A donor at the edge of a square quantum well

An electron between hard walls at z = 0 and 0.5 has H = ½p² − 1/r, with r measured from z = 0 on the axis, in effective atomic units. In the continuum, enclose E, the third level with L_z = 0, measured from 2π².

Bounds are rounded outwards (lower ones down, upper ones up), with the costs Δ rounded down, and θ and the lowest K up. Percentages come from the printed bounds, and the one after “at most” is rounded up.

With ρ the distance in the plane, 1/r ≤ 1/ρ gives the two-dimensional level n = 5/2, E ≥ −2/25.

Subband n is sin(nπz/0.5). The next six subbands, 2, 3, 4, 5, 6 and 7, cost 3, 8, 15, 24, 35 and 48 times 2π² more than the lowest, or at least Δ = 59.2, 157, 296, 473, 690 and 947. Hydrogen's ground state gives ⟨1/r⟩ ≤ √(2⟨K⟩) for the whole kinetic energy K. The ratio of that bound to K's excess over the threshold falls as K grows. So in the higher subbands it is greatest at their lowest K, about 79, where it's √158/59.2 ≤ θ = 0.22. So 0.78Δ is left after the attraction. Let V(ρ) be the elements of 1/r from the lowest subband, with V₁ the diagonal one. Keeping that subband alone, the planar well of depth V₁ bounds E from above. Completing a square with each higher subband's remaining cost gives the deeper well W = V₁ + ΣV²/(0.78Δ), which bounds it from below. The table shows three of the V. Its W sums five, unrounded, and charges the rest of the variance to the sixth Δ.
ρ | 1/ρ | V₁ | V to 2 | V to 3 | V to 4 | variance of 1/r | W | 1/ρ + 0.0001
0.02 | 50.0 | 4.80 | 2.2 | 1.2 | 0.86 | 8.1 | 4.92 | 50.0
0.04 | 25.0 | 4.65 | 2.0 | 0.97 | 0.64 | 5.6 | 4.74 | 25.0
0.1 | 10.0 | 4.08 | 1.3 | 0.44 | 0.22 | 2.1 | 4.12 | 10.0
0.2 | 5.00 | 3.21 | 0.67 | 0.088 | 0.038 | 0.46 | 3.22 | 5.00
0.5 | 2.00 | 1.78 | 0.12 | −0.012 | 0.0052 | 0.015 | 1.78 | 2.00
1 | 1.00 | 0.967 | 0.020 | −0.0035 | 0.0013 | 4.2e-4 | 0.967 | 1.00
3 | 0.333 | 0.332 | 8.2e-4 | −1.7e-4 | 6.4e-5 | 7.1e-7 | 0.332 | 0.333
6 | 0.167 | 0.167 | 1.0e-4 | −2.2e-5 | 8.3e-6 | 1.1e-8 | 0.167 | 0.167
10 | 0.100 | 0.100 | 2.2e-5 | −4.7e-6 | 1.8e-6 | 5.3e-10 | 0.100 | 0.100
30 | 0.0333 | 0.0333 | 8.3e-7 | −1.8e-7 | 6.7e-8 | 7.3e-13 | 0.0333 | 0.0334
The last column is proved to exceed W, so E ≥ −0.0001 − 1²/(2·2.5²) ≥ −0.0801, which gains nothing. The mean squared separation along z is 0.25·(1/3 − 0.5/π²) ≈ 0.07067, so far out V₁ ≈ 1/ρ − 0.0353/ρ³.

Fine staircases put V₁'s level between −0.067697 and −0.067640, so E ≤ −0.067640. All the V² add up to the variance of 1/r in the lowest subband, so W's sum can stop after a few terms, with the remainder charged to the next Δ:
terms | next Δ | lower | gap/binding | seconds
0 | 59.2 | −0.067749 | 0.16% | 0.7
1 | 157 | −0.067745 | 0.16% | 0.7
2 | 296 | −0.067744 | 0.15% | 0.7
3 | 473 | −0.067744 | 0.15% | 0.7
5 | 947 | −0.067744 | 0.15% | 0.7
So one subband misses at most 0.16% of the binding energy, which is taken at the upper bound. The staircases' own error is 55% of the last gap.

The one-subband state has ⟨ρ⟩ ≈ 11.2 and ⟨V₁⟩ ≈ 0.128, and ⟨V²⟩/Δ is 0.0020/59.2 ≈ 3.4e-5 for 2, 2.1e-4/157 ≈ 1.3e-6 for 3, 7.6e-5/296 ≈ 2.6e-7 for 4, 2.6e-5/473 ≈ 5.5e-8 for 5 and 1.4e-5/690 ≈ 2.0e-8 for 6 (uncertified).

Moving the donor (at the centre only odd n couple):
its z | θ | lower | upper | gap/binding
0.25 | 0.13 | −0.074697 | −0.074538 | 0.21%
0.1875 | 0.22 | −0.074068 | −0.073816 | 0.34%
0.125 | 0.22 | −0.072261 | −0.071971 | 0.40%
0.0625 | 0.22 | −0.069899 | −0.069718 | 0.26%
0 | 0.22 | −0.067744 | −0.067640 | 0.15%
−0.125 | 0.22 | −0.0644228 | −0.0643584 | 0.10%